Rydberg blockade on a 20-site patch of the honeycomb lattice, at detuning Δ = 1

20 atoms sit on a triangular grid of spacing 1 (dots are empty):
   1   .   .   .
 2   .   3   .
   4   5   .   6
 7   .   8   9
  10  11   .   .
12   .  13  14
  15  16   .  17
18   .  19   .
  20   .   .   .
A radius of 1.3 blockades 21 pairs: 1–2, 2–4, 3–5, 4–5, 4–7, 5–8, 6–9, 7–10, 8–9, 8–11, 10–11, 10–12, 11–13, 12–15, 13–14, 13–16, 14–17, 15–16, 15–18, 16–19, 18–20. No such pair may be doubly excited. In units of half the Rabi frequency, H = −Σ σˣᵢ − Δk on the allowed configurations, where k counts excited atoms and Δ = 1. Bound the lowest energy E₀.

Bounds, including those on Hψ/ψ, ⟨k⟩ and the cliques' levels, are rounded outwards (lower ones down, upper ones up). Widths come from the printed bounds.

Keeping the blockade only inside the cliques {1,2}, {3,5}, {4,7}, {6,9}, {8,11}, {10}, {12,15}, {13}, {14,17}, {16,19}, {18,20} enlarges the space, which can only lower the energy. Each clique is then a superatom whose drive grows as √size, with lowest level −(1 + √(1 + 4×2))/2 = −2 and −(1 + √(1 + 4×1))/2 > −1.619, so E₀ ≥ −9×2 − 2×1.619 = −21.238.

Off-diagonal elements are ≤ 0, so E₀ ≥ min Hψ/ψ for any ψ > 0 (Barta). The N(k) configurations with k excitations leave at most F(k) atoms free to be excited. Take ψ = 1.06ᵏ. Then Hψ/ψ (last column) is lowest for an excited set that leaves the most free:
k | N | such a set | its free atoms | F | −k/1.06 − k − 1.06F ≥
0 | 1 | {} | {1…20} | 20 | −21.2
1 | 20 | {1} | {3…20} | 18 | −21.03
2 | 169 | {1,3} | {4,6…20} | 16 | −20.85
3 | 792 | {1,3,4} | {6,8…20} | 14 | −20.68
4 | 2270 | {1,3,4,6} | {8,10…20} | 12 | −20.5
5 | 4133 | {1,3,4,6,8} | {10,12…20} | 10 | −20.32
6 | 4799 | {3,6,8,13,17,19} | {1,2,4,7,10,12,15,18,20} | 9 | −21.21
7 | 3464 | {1,3,6,8,13,17,19} | {4,7,10,12,15,18,20} | 7 | −21.03
8 | 1458 | {1,3,4,6,8,13,17,19} | {10,12,15,18,20} | 5 | −20.85
9 | 311 | {1,3,4,6,8,10,13,17,19} | {15,18,20} | 3 | −20.68
10 | 23 | {1,3,4,6,8,10,13,15,17,19} | {20} | 1 | −20.5
11 | 1 | {1,3,4,6,8,10,13,15,17,19,20} | {} | 0 | −21.38
So this ψ gives E₀ ≥ −21.38. From above, ψ = 1.1ᵏ weights the rows by N×1.21ᵏ ≈ 1, 24.2, 247, 1403, 4866, 10,720, 15,061, 13,155, 6699, 1729, 155, 8.14. The unrounded weights give ⟨k⟩ ≥ 6.122, so E₀ ≤ −(1 + 2/1.1)⟨k⟩ ≤ −17.25.

Now let ψ be any function of k. Barta gives E₀ ≥ −20.86 if every ratio r(k) = ψ(k+1)/ψ(k) has F(k)r(k) ≤ 20.86 − k − k/r(k−1). Rounding each down:
  r(0) = 20.86/20 → 1.043
  r(1) = (20.86 − 1 − 1/1.043)/18 → 1.05
  r(2) = (20.86 − 2 − 2/1.05)/16 → 1.059
  r(3) = (20.86 − 3 − 3/1.059)/14 → 1.073
  r(4) = (20.86 − 4 − 4/1.073)/12 → 1.094
  r(5) = (20.86 − 5 − 5/1.094)/10 → 1.128
  r(6) = (20.86 − 6 − 6/1.128)/9 → 1.06
  r(7) = (20.86 − 7 − 7/1.06)/7 → 1.036
  r(8) = (20.86 − 8 − 8/1.036)/5 → 1.027
  r(9) = (20.86 − 9 − 9/1.027)/3 → 1.032
  r(10) = (20.86 − 10 − 10/1.032)/1 → 1.17
and finally 20.86 − 11 − 11/1.17 ≈ 0.46 ≥ 0. This is a tridiagonal eigenproblem with squared off-diagonals (k+1)F(k) = 20, 36, 48, 56, 60, 60, 63, 56, 45, 30, 11. Rayleigh's upper bound replaces F(k) by its mean (k+1)N(k+1)/N(k), giving 20, 2²×169/20 ≈ 33.8, 3²×792/169 ≈ 42.2, 4²×2270/792 ≈ 45.9, 5²×4133/2270 ≈ 45.5, 6²×4799/4133 ≈ 41.8, 7²×3464/4799 ≈ 35.4, 8²×1458/3464 ≈ 26.9, 9²×311/1458 ≈ 17.3, 10²×23/311 ≈ 7.40, 11²×1/23 ≈ 5.26.

Or each excited atom brings its own factor:
atoms | neighbours | factor | true occupation ≈
1, 20 | 1: {2} | 1.19 | 0.64
3, 19 | 3: {5} | 1.19 | 0.71
6, 17 | 6: {9} | 1.19 | 0.67
2, 18 | 2: {1,4} | 0.8 | 0.05
7, 12 | 7: {4,10} | 0.8 | 0.09
9, 14 | 9: {6,8} | 0.8 | 0.03
4, 15 | 4: {2,5,7} | 1.19 | 0.55
5, 16 | 5: {3,4,8} | 0.8 | 0.01
8, 13 | 8: {5,9,11} | 1.19 | 0.64
10 | 10: {7,11,12} | 1.19 | 0.52
11 | 11: {8,10,13} | 0.8 | 0.01
Of the 17,441 configurations, none is worse than the first of these three:
  none excited, all free: −11×1.19 − 9×0.8 ≥ −20.290
  {2,5,7,9,11,12,14,16,18} excited, none free: −9 − 9/0.8 ≥ −20.250
  {1,3,4,6,8,10,13,15,17,19,20} excited, none free: −11 − 11/1.19 ≥ −20.244
So E₀ ≥ −20.290, against −21.38 with one factor.

Barta's and Rayleigh's bounds, each optimized separately, with parameters counted after symmetry and widths relative to the 7.133 that driving provably gains below −11:
  ψ(k), from the two tridiagonal eigenvalues (11 parameters): [−20.8545, −17.2848], 50%
  a factor per excited atom (11 parameters): [−20.2602, −18.0911], 30%
  × a function of k (21 parameters, 0.2 s): [−19.7143, −18.0950], 23%
  × a factor per free atom (29 parameters, 0.8 s): [−18.5477, −18.1263], 5.9%
  × pair factors at distance 2 in the blockade graph (42 parameters, 2 s): [−18.4314, −18.1267], 4.3%
  eigenvector (all 17,441 configurations): [−18.1331, −18.1330]

Elsewhere ψ(k) gives [−4.50, −4.30] at Δ = −4, [−14.46, −12.23] at Δ = 0, [−28.71, −24.61] at Δ = 2 and [−220.56, −220.26] at Δ = 20. For large Δ the ends approach −11Δ − 11/Δ and −11Δ − 5.26/Δ.